CO₃²⁹⁺ as an even chain: a lower bound from the local energy of a combination of Slater functions

An electron moves around these fixed nuclei, with positions (x, y, z) in bohr:
  1: charge 6 at (0, 0, −0.877)
  2: charge 8 at (0, 0, −0.377)
  3: charge 8 at (0, 0, 0.123)
  4: charge 8 at (0, 0, 0.623)
E is the ground-state energy. In atomic units, without the constant repulsion between the nuclei, H = −∇²/2 + V, where V is the sum over the nuclei of −(charge)/(distance from the nucleus). Write Δ for ∇².
A variational calculation with many Gaussians gives E ≈ −71.70 (computed). The task is to prove a lower bound without a basis set.

Terms that are alike share a coefficient, and are written as sums:
  Σ is over all the nuclei
  Σ_A is over nucleus 1
  Σ_B is over nucleus 2
  Σ_C is over nucleus 3
  Σ_D is over nucleus 4
  Σ_K is over the pair (1, 2), 0.50 apart
  Σ_L is over the pair (2, 3), 0.50 apart
  Σ_M is over the pair (3, 4), 0.50 apart
Inside a sum, a is the electron's distance from the first nucleus and b from the second. So |∇a| = 1 and Δa = 2/a, and c = ∇a·∇b is the cosine of the angle between the directions to the two nuclei. Also r² = x² + y² + z².

For a positive function P, which may have cusps but no kink across a surface, the local energy of φ = P is
  W = Hφ/φ = V − ΔP/(2P).
For any state ψ, integration by parts gives ⟨ψ|H − W|ψ⟩ = ∫|∇ψ − ψ∇φ/φ|²/2 ≥ 0, so E ≥ inf W (Barta's inequality). If P is a linear combination of fixed functions, W ≥ a given bound is one linear constraint on the coefficients for each point, so the best bound comes from linear programs, and needs no integrals. Only a few constraints are active. Adding a multiple of f to P changes W at the rate ((V − W)f − Δf/2)/P. The sum of these rates, weighted by the active constraints' Lagrange multipliers, is the rate at which the best bound starts to change, so it gives the coefficient's sign. The exception is an f that outgrows P far away, as a negative coefficient would then make P negative. Limits are for ε → 0⁺. Where W diverges, the constraint is that its leading coefficient is not negative, and the rates are those of that coefficient. The rates use the printed coefficients. Multipliers and optimized values are only computed. The multipliers add up to 1, apart from those where W diverges, and negligible ones are left out. “Proved” means that P > 0 and W ≥ the bound were verified for all configurations by interval arithmetic on boxes, with 1/r as a coordinate far away, and with each pole bounded through its coefficient. Proved bounds are rounded down, and the gaps and their percentages come from the bounds and E as printed.

Far away, W tends to −k²/2 if P falls off as exp(−kr), so the bound can only approach E if k ≤ √(−2E) ≈ 12.0. Start with equal orbitals on all the nuclei, P = Σ(exp(−10a)). At a nucleus, W has a pole with coefficient 10/P minus the charge. For one nucleus of each kind:
  nucleus 1: P ≈ 1.007, coefficient 3.930
  nucleus 2: P ≈ 1.014, coefficient 1.862
  nucleus 3: P ≈ 1.014, coefficient 1.862
  nucleus 4: P ≈ 1.007, coefficient 1.930
No pole is negative, and E ≥ −93 is proved, which leaves a gap of 21 to the computed E. W is lowest at (0, 0, −0.13), 0.25 from nuclei 2 and 3, which is constraint (1).

Each new term comes from a scan of simple ones, with exponents and constants sized from the variational calculation. Every candidate in turn is added, with all the coefficients roughly optimized, and is set aside if that fails or makes them very large. One of the rest is picked by how close its bound comes to the computed E, with a penalty for a long formula. The other candidates shown are sampled afterwards, favouring those that gain, but leaving out any that beat it or nearly tie. Pairs of the candidates shown are tried too, though some may be skipped. A pair is kept only if it looks clearly better than those tried that include the term picked and have no tiny coefficient. The search also tries dropping a term that it added earlier. These tries are reported only when they are adopted.

Round 1. About 110 candidates are tried for a term βf, including these:
  f = Σ_C(exp(−15a)), Δf = Σ_C((225 − 30/a) exp(−15a)).
  f = z² exp(−10√(0.03 + r²))/(0.03 + r²), Δf = (2/(0.03 + r²) − 70z²/((0.03 + r²)√(0.03 + r²)) − 14z²/(0.03 + r²)² + 100r²z²/(0.03 + r²)² + 50r²z²/((0.03 + r²)²√(0.03 + r²)) + 8r²z²/(0.03 + r²)³) exp(−10√(0.03 + r²)).
  f = Σ_D(a exp(−15a)), Δf = Σ_D((2/a − 60 + 225a) exp(−15a)).
  f = Σ_L((b − a) exp(−10b)), Δf = Σ_L((−2/a + 2/b − 40 + 20a/b − 100a + 100b + 20c) exp(−10b)).
  f = Σ_K(exp(−10b)/(0.5 + a)), Δf = Σ_K((−20/(b(0.5 + a)) + 100/(0.5 + a) − 2/(a(0.5 + a)²) + 20c/(0.5 + a)² + 2/(0.5 + a)³) exp(−10b)).
  f = Σ_C(a² exp(−10a)), Δf = Σ_C((6 − 60a + 100a²) exp(−10a)). It outgrows P far away, so β ≥ 0.
With all the coefficients optimized again:
  f | rate at (1) | best β | bound
  Σ_C(exp(−15a)) | −5.9 | −0.27 | −91.2
  z² exp(−10√(0.03 + r²))/(0.03 + r²) | 43 | 0.34 | −89.1
  Σ_D(a exp(−15a)) | −0.0036 | no gain (meaning under about 1% of what is left to gain)
  Σ_L((b − a) exp(−10b)) | 9.7 | 0.27 | −90.2
  Σ_K(exp(−10b)/(0.5 + a)) | −2.8 | −0.34 | −91.7
  Σ_C(a² exp(−10a)) | 0.98 | 13 | −84.8
Keep Σ_C(a² exp(−10a)), so that P = Σ(exp(−10a)) + β Σ_C(a² exp(−10a)).
With β = 13, E ≥ −84.9 is proved, which leaves a gap of 13.
At the optimum, the active constraints are:
  (1) (0, 0, −0.18), 0.20 from nucleus 2: multiplier 0.75
  (2) (0, 0, 0.03), 0.093 from nucleus 3: multiplier 0.25

Round 2. About 110 candidates are tried for a term γf, including these:
  f = Σ_L(ab exp(−7.5a − 7.5b)), Δf = Σ_L((2a/b + 2b/a − 15a(2 + c) − 15b(2 + c) + 2c + 112.5ab(1 + c)) exp(−7.5a − 7.5b)).
  f = Σ_C(a³ exp(−10a)), Δf = Σ_C((12a − 80a² + 100a³) exp(−10a)). It outgrows P far away, so γ ≥ 0.
  f = Σ_B(a² exp(−10a)), Δf = Σ_B((6 − 60a + 100a²) exp(−10a)).
  f = Σ_M((b − a) exp(−10b)), Δf = Σ_M((−2/a + 2/b − 40 + 20a/b − 100a + 100b + 20c) exp(−10b)).
  f = Σ_K(exp(−10a)/(0.5 + b)), Δf = Σ_K((−20/(a(0.5 + b)) + 100/(0.5 + b) − 2/(b(0.5 + b)²) + 20c/(0.5 + b)² + 2/(0.5 + b)³) exp(−10a)).
  f = Σ_K((a + b)² exp(−5a − 5b)), Δf = Σ_K((4(a + b)/a − 10(a + b)²/a + 4(a + b)/b − 10(a + b)²/b + 4(1 + c) − 40(1 + c)(a + b) + 50(1 + c)(a + b)²) exp(−5a − 5b)).
  f = Σ_L(a exp(−10b)), Δf = Σ_L((2/a − 20a/b + 100a − 20c) exp(−10b)).
With all the coefficients optimized again:
  f | rates at (1), (2) | weighted sum | best γ | bound
  Σ_L(ab exp(−7.5a − 7.5b)) | 0.24, −0.072 | 0.16 | 11 | −83.8
  Σ_C(a³ exp(−10a)) | 0.0868, −0.245 | 0.0039 | no gain
  Σ_B(a² exp(−10a)) | 0.53, −0.22 | 0.34 | 5.8 | −83.2
  Σ_M((b − a) exp(−10b)) | −0.023, −0.16 | −0.057 | no gain
  Σ_K(exp(−10a)/(0.5 + b)) | −0.25, −0.025 | −0.19 | no gain
  Σ_K((a + b)² exp(−5a − 5b)) | 0.26, −0.27 | 0.13 | 5.6 | −84.4
  Σ_L(a exp(−10b)) | −3.6, −5.0 | −4.0 | −0.051 | −84.6
Keep Σ_B(a² exp(−10a)), so that P = Σ(exp(−10a)) + β Σ_C(a² exp(−10a)) + γ Σ_B(a² exp(−10a)).
With γ = 6 and β = 8, E ≥ −83.4 is proved, which leaves a gap of 12.
At the optimum, the active constraints are:
  (1) (0, 0, −0.017), 0.14 from nucleus 3: multiplier 0.86
  (2) (0, 0, −0.17), 0.21 from nucleus 2: multiplier 0.1
  (3) (0, 0, 0.39), 0.23 from nucleus 4: multiplier 0.04

Round 3. So far k = 10. Try other values in P = Σ(exp(−ka)) + β Σ_C(a² exp(−ka)) + γ Σ_B(a² exp(−ka)), optimizing the coefficients for each:
  k = 8.6: −81.6
  k = 9.5: −82.7
  k = 10: −83.2
  k = 11: −84.7
Keep k = 8.6, so that P = Σ(exp(−8.6a)) + β Σ_C(a² exp(−8.6a)) + γ Σ_B(a² exp(−8.6a)).
With γ = 5 and β = 3, E ≥ −81.7 is proved, which leaves a gap of 10.
At the optimum, the active constraints are:
  (1) (0, 0, −0.046), 0.17 from nucleus 3: multiplier 0.94
  (2) (0, 0, −0.29), 0.087 from nucleus 2: multiplier 0.06

Round 4. About 110 candidates are tried for a term δf, including these:
  f = Σ_K(exp(−7.5a − 7.5b)), Δf = Σ_K((−15/a − 15/b + 112.5(1 + c)) exp(−7.5a − 7.5b)).
  f = Σ_K(exp(−8.6a)/(0.2 + b)), Δf = Σ_K((−17.2/(a(0.2 + b)) + 73.96/(0.2 + b) − 2/(b(0.2 + b)²) + 17.2c/(0.2 + b)² + 2/(0.2 + b)³) exp(−8.6a)).
  f = Σ_L((b − a) exp(−8.6b)), Δf = Σ_L((−2/a + 2/b − 17.2(b − a)/b + 17.2(c − 1) + 73.96(b − a)) exp(−8.6b)).
  f = r² exp(−8.6√(0.1 + r²)), Δf = (6 + 73.96r⁴/(0.1 + r²) + 8.6r⁴/((0.1 + r²)√(0.1 + r²)) − 60.2r²/√(0.1 + r²)) exp(−8.6√(0.1 + r²)).
  f = Σ_M(exp(−4.3a − 8.6b)), Δf = Σ_M((−8.6/a − 17.2/b + 18.49(5 + 4c)) exp(−4.3a − 8.6b)).
  f = Σ_K(exp(−8.6a)/(0.5 + b)), Δf = Σ_K((−17.2/(a(0.5 + b)) + 73.96/(0.5 + b) − 2/(b(0.5 + b)²) + 17.2c/(0.5 + b)² + 2/(0.5 + b)³) exp(−8.6a)).
  f = Σ_L(exp(−15a − 15b)), Δf = Σ_L((−30/a − 30/b + 450 + 450c) exp(−15a − 15b)).
With all the coefficients optimized again:
  f | rates at (1), (2) | weighted sum | best δ | bound
  Σ_K(exp(−7.5a − 7.5b)) | −0.042, −0.73 | −0.083 | no gain
  Σ_K(exp(−8.6a)/(0.2 + b)) | −0.21, −3.0 | −0.38 | −0.29 | −81.5
  Σ_L((b − a) exp(−8.6b)) | 9.1, 0.27 | 8.6 | 0.11 | −80.9
  r² exp(−8.6√(0.1 + r²)) | −0.52, −0.14 | −0.50 | −7.5 | −80.5
  Σ_M(exp(−4.3a − 8.6b)) | −0.24, −0.014 | −0.23 | no gain
  Σ_K(exp(−8.6a)/(0.5 + b)) | −0.12, −1.4 | −0.20 | −0.55 | −81.5
  Σ_L(exp(−15a − 15b)) | 0.20, 0.16 | 0.20 | 13 | −80.0
Keep Σ_L(exp(−15a − 15b)), so that P = Σ(exp(−8.6a)) + β Σ_C(a² exp(−8.6a)) + γ Σ_B(a² exp(−8.6a)) + δ Σ_L(exp(−15a − 15b)).
With δ = 10, γ = 1 and β = 4.3, E ≥ −80.3 is proved, which leaves a gap of 8.6.

Round 5. The term Σ_B(a² exp(−8.6a)) now adds little, as the others alone can reach −80.0.
Drop it, so that P = Σ(exp(−8.6a)) + β Σ_C(a² exp(−8.6a)) + δ Σ_L(exp(−15a − 15b)).
With δ = 20 and β = 4, E ≥ −80.2 is proved, which leaves a gap of 8.5.

Round 6. About 110 candidates are tried for a term γf, including these:
  f = Σ_L(ab exp(−7.5a − 7.5b)).
  f = Σ_A(exp(−15a)), Δf = Σ_A((225 − 30/a) exp(−15a)).
  f = Σ_M(a exp(−8.6b)), Δf = Σ_M((2/a − 17.2a/b + 73.96a − 17.2c) exp(−8.6b)).
  f = Σ_M(exp(−8.6a − 4.3b)), Δf = Σ_M((−17.2/a − 8.6/b + 18.49(5 + 4c)) exp(−8.6a − 4.3b)).
With all the coefficients optimized again:
  f | best γ | bound
  Σ_L(ab exp(−7.5a − 7.5b)) | no gain
  Σ_A(exp(−15a)) | no gain
  Σ_M(a exp(−8.6b)) | −0.42 | −78.7
  Σ_M(exp(−8.6a − 4.3b)) | 0.26 | −78.4
Keep Σ_M(exp(−8.6a − 4.3b)), so that P = Σ(exp(−8.6a)) + β Σ_C(a² exp(−8.6a)) + δ Σ_L(exp(−15a − 15b)) + γ Σ_M(exp(−8.6a − 4.3b)).
With γ = 0.3, δ = 40 and β = 4, E ≥ −78.5 is proved, which leaves a gap of 6.8.
At the optimum, the active constraints are:
  (1) (0.134, 0, −0.146), 0.27 from nucleus 2: multiplier 0.7
  (2) (0.08, 0, 0.12), 0.080 from nucleus 3: multiplier 0.25
  (3) (0, 0, 0.2), 0.077 from nucleus 3: multiplier 0.05

Round 7. About 110 candidates are tried for a term ηf, including these:
  f = Σ_L(exp(−4.3a − 4.3b)/(a + b)), Δf = Σ_L((−8.6/(a(a + b)) − 8.6/(b(a + b)) + 36.98(1 + c)/(a + b) − 2/(a(a + b)²) − 2/(b(a + b)²) + 17.2(1 + c)/(a + b)² + 4(1 + c)/(a + b)³) exp(−4.3a − 4.3b)).
  f = Σ_L((a + b) exp(−4.3a − 4.3b)), Δf = Σ_L((2/a − 8.6(a + b)/a + 2/b − 8.6(a + b)/b − 17.2(1 + c) + 36.98(1 + c)(a + b)) exp(−4.3a − 4.3b)).
  f = Σ_B(a² exp(−8.6a)), Δf = Σ_B((6 − 51.6a + 73.96a²) exp(−8.6a)).
  f = Σ_C(a³ exp(−8.6a)), Δf = Σ_C((12a − 68.8a² + 73.96a³) exp(−8.6a)). It outgrows P far away, so η ≥ 0.
With all the coefficients optimized again:
  f | rates at (1), (2), (3) | weighted sum | best η | bound
  Σ_L(exp(−4.3a − 4.3b)/(a + b)) | 20, −3.9, −7.9 | 13 | 0.12 | −77.1
  Σ_L((a + b) exp(−4.3a − 4.3b)) | 4.6, −2.2, −2.3 | 2.6 | 1.2 | −76.7
  Σ_B(a² exp(−8.6a)) | 0.70, −0.34, −0.26 | 0.39 | 2.7 | −77.9
  Σ_C(a³ exp(−8.6a)) | 0.14, −0.28, −0.27 | 0.015 | no gain
Keep Σ_L((a + b) exp(−4.3a − 4.3b)), so that P = Σ(exp(−8.6a)) + β Σ_C(a² exp(−8.6a)) + δ Σ_L(exp(−15a − 15b)) + γ Σ_M(exp(−8.6a − 4.3b)) + η Σ_L((a + b) exp(−4.3a − 4.3b)).
With η = 1.2, γ = 0.9, δ = 50 and β = 0, E ≥ −76.8 is proved, which leaves a gap of 5.1.

So far, P = Σ(exp(−8.6a)) + 50 Σ_L(exp(−15a − 15b)) + 0.9 Σ_M(exp(−8.6a − 4.3b)) + 1.2 Σ_L((a + b) exp(−4.3a − 4.3b))
gives E ≥ −76.8. The gap is 7.1% of the binding energy, −E.

The search went further. Those steps are left out, as each gained little or was not proved, but they did lead to a better bound. The best one proved is E ≥ −76.5, which leaves a gap of 4.8, and comes from
  P = Σ(exp(−8.6a)) + 50 Σ_L(exp(−15a − 15b)) + Σ_M(exp(−8.6a − 4.3b)) + 1.27 Σ_L((a + b) exp(−4.3a − 4.3b)) − 0.29 Σ_K(a exp(−8.6b)).